Exactly solvable pieces for the spin-1/2 Heisenberg model on the rhombus-decorated trellis lattice, J = (1/2, 1/4, 1)

Spins 1/2 sit on the infinite trellis lattice with every bond replaced by two paths of two bonds. Its 2D cell has twelve sites (A1, A2, B1 to B4, C1 to C4, D1, D2), and B1(1,0) is B1 shifted by (1,0) cells. Each cell's 20 bonds form three symmetry classes:
class 1, J₁ = 1/2: A1–B1, A1–B1(1,0), A1–B2, A1–B2(−1,0), A2–B3, A2–B3(1,0), A2–B4, A2–B4(1,0) (making one-dimensional strands)
class 2, J₂ = 1/4: A1–C1, A1–C2, A1–C3, A1–C4(1,0), A2–C1(−1,0), A2–C2, A2–C3, A2–C4 (making one-dimensional strands)
class 3, J₃ = 1: A1–D1(0,1), A1–D2(0,1), A2–D1, A2–D2 (making squares)
H = Σ J Sᵢ·Sⱼ counts each bond once, with ħ = 1. Bound the ground-state energy per site, e.

Decimal bounds are rounded outwards (lower ones down, upper ones up). Gaps and percentages come from the printed numbers.

Let cₖ be the mean of ⟨S·S⟩ over class k. The classes have 2/3, 2/3 and 1/3 bonds per site, so e = (1/3)c₁ + (1/6)c₂ + (1/3)c₃. An operator inequality on a small piece, averaged over its symmetry copies, constrains c₁, c₂ and c₃ in any state. Minimizing e under such constraints gives a lower bound. A piece's sites are numbered as listed, and a sum of spins shares its letter with its quantum number.

Single bonds allow −3/4 ≤ c₁, c₂, c₃ ≤ 1/4, so e ≥ −5/8, with the optimum c = (−3/4, −3/4, −3/4).

Stars.
(a) On the four-arm star {A1, C1, C2, D1(0,1), D2(0,1)}, K = S₂+S₃+S₄+S₅ and T = S₁+K give S₁·K = (1/2)T(T+1) − (1/2)K(K+1) − 3/8, with minimum −3/2 at (K, T) = (2, 3/2) (next −1 at (1, 1/2), then 0 at (0, 1/2)). Its bonds 1–2, 1–3 (class 2) and 1–4, 1–5 (class 3) give 2c₂ + 2c₃ ≥ −3/2, which the last optimum's −3 violates.
(b) On the six-arm star {A1, B1, B2, B1(1,0), B2(−1,0), D1(0,1), D2(0,1)}, K = S₂+…+S₇ and T = S₁+K give S₁·K = (1/2)T(T+1) − (1/2)K(K+1) − 3/8, with minimum −2 at (K, T) = (3, 5/2) (next −3/2 at (2, 3/2), then −1 at (1, 1/2)). Its bonds 1–2, 1–3, 1–4, 1–5 (class 1) and 1–6, 1–7 (class 3) give 4c₁ + 2c₃ ≥ −2, which the last optimum's −9/2 violates.
By (a) and (b), e = (1/12)(2c₂ + 2c₃) + (1/12)(4c₁ + 2c₃) ≥ −1/8 − 1/6 = −7/24, now at c = (−1/4, −1/4, −1/2).

Complete multipartite pieces.
(c) On the square {A1, A2, C2, C3} (opposite corners first), K = S₁+S₂, L = S₃+S₄ and T = K+L give K·L = (1/2)T(T+1) − (1/2)L(L+1) − (1/2)K(K+1), with minimum −2 at (K, L, T) = (1, 1, 0) (next −1 at (1, 1, 1)). Its four bonds of class 2 give 4c₂ ≥ −2, which the last optimum's −1 satisfies.
They gain nothing, as c = (−1/4, −1/4, −1/2) still satisfies all 3 inequalities kept for these pieces. The others are 4c₁ ≥ −2, from equal weights on the square {A1, A1(1,0), B2, B1(1,0)} (opposite corners first); and 4c₃ ≥ −2, from equal weights on the square {A1, A2(0,1), D1(0,1), D2(0,1)} (opposite corners first).

Trial states give upper bounds.
Put B1, B2, B3, B4, C1, C2, C3, C4, D1 and D2 down and A1 and A2 up in every cell. Then 8 of 8, 8 of 8 and 4 of 4 bonds are antiparallel, so c = (−1/4, −1/4, −1/4) and e ≤ −5/24 < −0.2083.
On each antiparallel bond of class 1 or 3, with i up and j down, now apply exp(−2iθ SˣᵢSʸⱼ), and write s = sin θ, u = cos θ. These gates commute, and a partner of spin S shortens a site's mean spin by u^(2S). Summing 2S over a site's partners gives m = 6 (A1, A2), 2 (B1, B2, B3, B4, D1, D2) and 0 (C1, C2, C3, C4). With g = uᵐ⁻¹, a gated bond's ⟨S·S⟩ is multiplied by gᵢgⱼ + s(gᵢ + gⱼ), and any other's by u^(2S) for each partner that its ends don't share:
  c₁ = −(1/4)u⁶ − (1/4)su − (1/4)su⁵
  c₂ = −(1/4)u⁶
  c₃ = −(1/4)u⁶ − (1/4)su − (1/4)su⁵
At s = 0.23, c ≈ (−0.3185, −0.2124, −0.3185) and e ≤ −0.2477.

Each row keeps the pieces above it, except in the last column. Gaps run from the exact fractions above to the −0.2477 of the gated state, relative to its magnitude.
pieces added | inequalities kept for these pieces (the strongest for each left side) | e ≥ | gap | e ≥ from these and single bonds
single bonds | 6 | −0.6250 | 152% | −0.6250
stars | 21 | −0.2917 | 18% | −0.2917
complete multipartite pieces | 3 | −0.2917 | 18% | −0.4167
The last column also rests on:
  for complete multipartite pieces, e = (1/24)(4c₂) + (1/12)(4c₁) + (1/12)(4c₃) ≥ −1/12 − 1/6 − 1/6 = −5/12
Of the inequalities kept in all rows together, 19 aren't printed above, as no bound in the table needs them.

So −0.2917 ≤ e ≤ −0.2477. The gated state leaves slack 0.4382 in (a) and 0.0890 in (b). Multiplied by 1/12 and 1/12, that is 83% and 17% of the gap of 0.0440. With e ≤ −0.2477, single bonds and the lettered inequalities force −0.507 ≤ c₁ ≤ 0.007; c₂ ≥ −0.500; c₃ ≤ 0.014.

Varying J₂ alone also uses:
  2c₁ + 2c₃ ≥ −3/2, from equal weights on the four-arm star {A1, B1, B2, D1(0,1), D2(0,1)}
  4c₂ ≥ −3/2, from equal weights on the four-arm star {A1, C1, C2, C3, C4(1,0)}
  4c₂ + 2c₃ ≥ −2, from equal weights on the six-arm star {A1, C1, C2, C3, C4(1,0), D1(0,1), D2(0,1)}
  4c₁ + 4c₂ + 2c₃ ≥ −3, from equal weights on the ten-arm star {A1, B1, B2, C1, C2, C3, B1(1,0), B2(−1,0), C4(1,0), D1(0,1), D2(0,1)}
The bound is then a broken line:
J₂ | optimal c | e ≥
0 to 1 | (−1/4, −1/4, −1/2) | −1/4 − (1/6)J₂
1 to 2 | (−1/4, −3/8, −1/4) | −1/6 − (1/4)J₂